Barta's bound for the XXZ model on a 16-site fragment of the simple cubic lattice

For 16 spins 1/2, H = Σ (SᵢˣSⱼˣ + SᵢʸSⱼʸ + 2 SᵢᶻSⱼᶻ) over 22 bonds: 1–2, 1–5, 2–6, 3–6, 3–9, 4–5, 4–10, 5–6, 5–8, 5–11, 6–7, 6–12, 7–13, 8–14, 9–12, 10–11, 11–12, 11–14, 11–15, 12–13, 12–16, 15–16. Bound the lowest energy E with total Sᶻ = 0, and the step from E to the lowest energy with Sᶻ = 1.

Bounds are rounded outwards (lower ones down, upper ones up) unless marked “about”, and the stars' minima are rounded down. Errors and the step's range come from the printed bounds.

Rotating the sublattice {1,4,6,8,9,11,13,16} by π about z (Marshall) makes every exchange element −1/2, so E ≥ min Hψ/ψ for any ψ > 0 on the 12,870 configurations with 8 spins down. If a counts antiparallel bonds, ψ = 1 has Hψ/ψ = 11 − 1.5a. As a is at most 22 and averages 22×2×8×8/(16×15) = 176/15, −22 ≤ E ≤ −6.600.

Take ψ = tᵃ with t = 1.37. Exchanging an antiparallel bond's spins adds −½t^(the change in a) to the diagonal energy. The worst configuration at each a:
a | configurations | down spins of the worst | Hψ/ψ
22 | 2 | {2,3,5,7,10,12,14,15} | −11 − ½(6t⁻² + 12t⁻⁵ + 4t⁻⁸) ≥ −14.003
20 | 12 | {2,3,5,7,8,10,12,15} | −9 − ½(t² + 5t⁻² + 4t⁻³ + t⁻⁴ + 6t⁻⁵ + 2t⁻⁶ + t⁻⁸) ≥ −13.004
18 | 100 | {2,3,4,7,8,11,12,15} | −7 − ½(3 + 4t⁻¹ + 4t⁻² + 6t⁻³ + t⁻⁴) ≥ −12.335
17 | 96 | {1,4,6,8,9,11,12,13} | −6 − ½(t⁵ + 2 + t⁻¹ + 3t⁻² + 5t⁻³ + 3t⁻⁵ + 2t⁻⁶) ≥ −12.012
16 | 418 | {2,3,7,8,10,11,12,15} | −5 − ½(t⁴ + t² + 2t + 2 + 3t⁻² + 6t⁻³ + t⁻⁴) ≥ −12.178
15 | 648 | {1,3,4,7,8,9,11,15} | −4 − ½(2t³ + t² + t + 3 + 2t⁻² + 5t⁻³ + t⁻⁴) ≥ −11.342
14 | 1204 | {2,3,5,6,7,10,14,15} | −3 − ½(t⁸ + 2t² + 2 + 2t⁻² + 6t⁻³ + t⁻⁴) ≥ −13.924
13 | 1920 | {2,5,9…14} | −2 − ½(t⁵ + t³ + 3t² + 2 + t⁻¹ + 2t⁻² + 3t⁻³) ≥ −10.996
12 | 2362 | {2,3,5,6,7,8,10,15} | −1 − ½(t⁸ + 3t² + 3 + 4t⁻¹ + t⁻²) ≥ −13.247
11 | 2448 | {1,4,5,8,9,11,12,13} | −½(t⁶ + t⁴ + t³ + 3t² + t + 2 + 2t⁻¹) ≥ −11.584
10 | 1860 | {2…8,15} | 1 − ½(t⁸ + t⁴ + 4t² + 2t + 2) ≥ −13.091
9 | 1104 | {1,4,5,9…13} | 2 − ½(2t⁴ + 4t³ + 3t²) ≥ −9.481
8 | 488 | {1,3…9} | 3 − ½(t⁸ + t⁴ + t³ + 3t² + t + 1) ≥ −10.253
7 | 120 | {1,2,3,4,6,7,9,10} | 4 − ½(t⁵ + t⁴ + t³ + 2t² + 2t) ≥ −4.708
6 | 82 | {1…8} | 5 − ½(2t⁸ + 4t²) ≥ −11.164
4 | 6 | {1,4,5,8,10,11,14,15} | 7 − ½(2t⁸ + 2t²) ≥ −7.287
So E ≥ −14.003. Raising t worsens the row a = 14, and lowering it a = 22. Numerically, those values of a hold 1.9% and 59% of the true state's weight.

For comparison, a star of d bonds with Sᶻ = m has its lowest level at −Δ/4 − ½√((d+1)²/4 + (Δ² − 1)m²) if |m| ≤ (d − 1)/2, where Δ = 2 is the zz coupling. Its polarized states, at Δd/4, lie higher. H is the sum of the stars of 2 and 5 bonds around {1,4,6,8,9,11,13,16}, with the minima −0.5 − ½√(1.5² + 3×0.5²) and −0.5 − ½√(3² + 3×2²), so E ≥ −6×1.367 − 2×2.792 = −13.786.

The eigenvector certifies −12.47374 ≤ E ≤ −12.47373. Barta's and Rayleigh's bounds, each optimized, with parameters counted after symmetry and errors relative to that upper end:
  tᵃ (1 parameter): −13.989 (12%) and −11.781 (5.6%)
  a factor per bond (6 parameters): −13.525 (8.4%) and −12.050 (3.4%)
  + pairs at distance 2 (13 parameters, 0.2 s): −12.793 (2.6%) and −12.333 (1.1%)
  + all pairs (20 parameters, 0.2 s): −12.727 (2.0%) and −12.398 (0.61%)
Rayleigh's best t is about 2.152, and at its unrounded value Barta's bound is about −465.0.

With 7 spins down, such functions give [−11.205, −10.635]. So by them alone the step lies between −11.205 + 12.398 = 1.193 and −10.635 + 12.727 = 2.092. That sector's eigenvector certifies [−10.78752, −10.78751], and the two eigenvectors narrow the difference to [1.68621, 1.68623].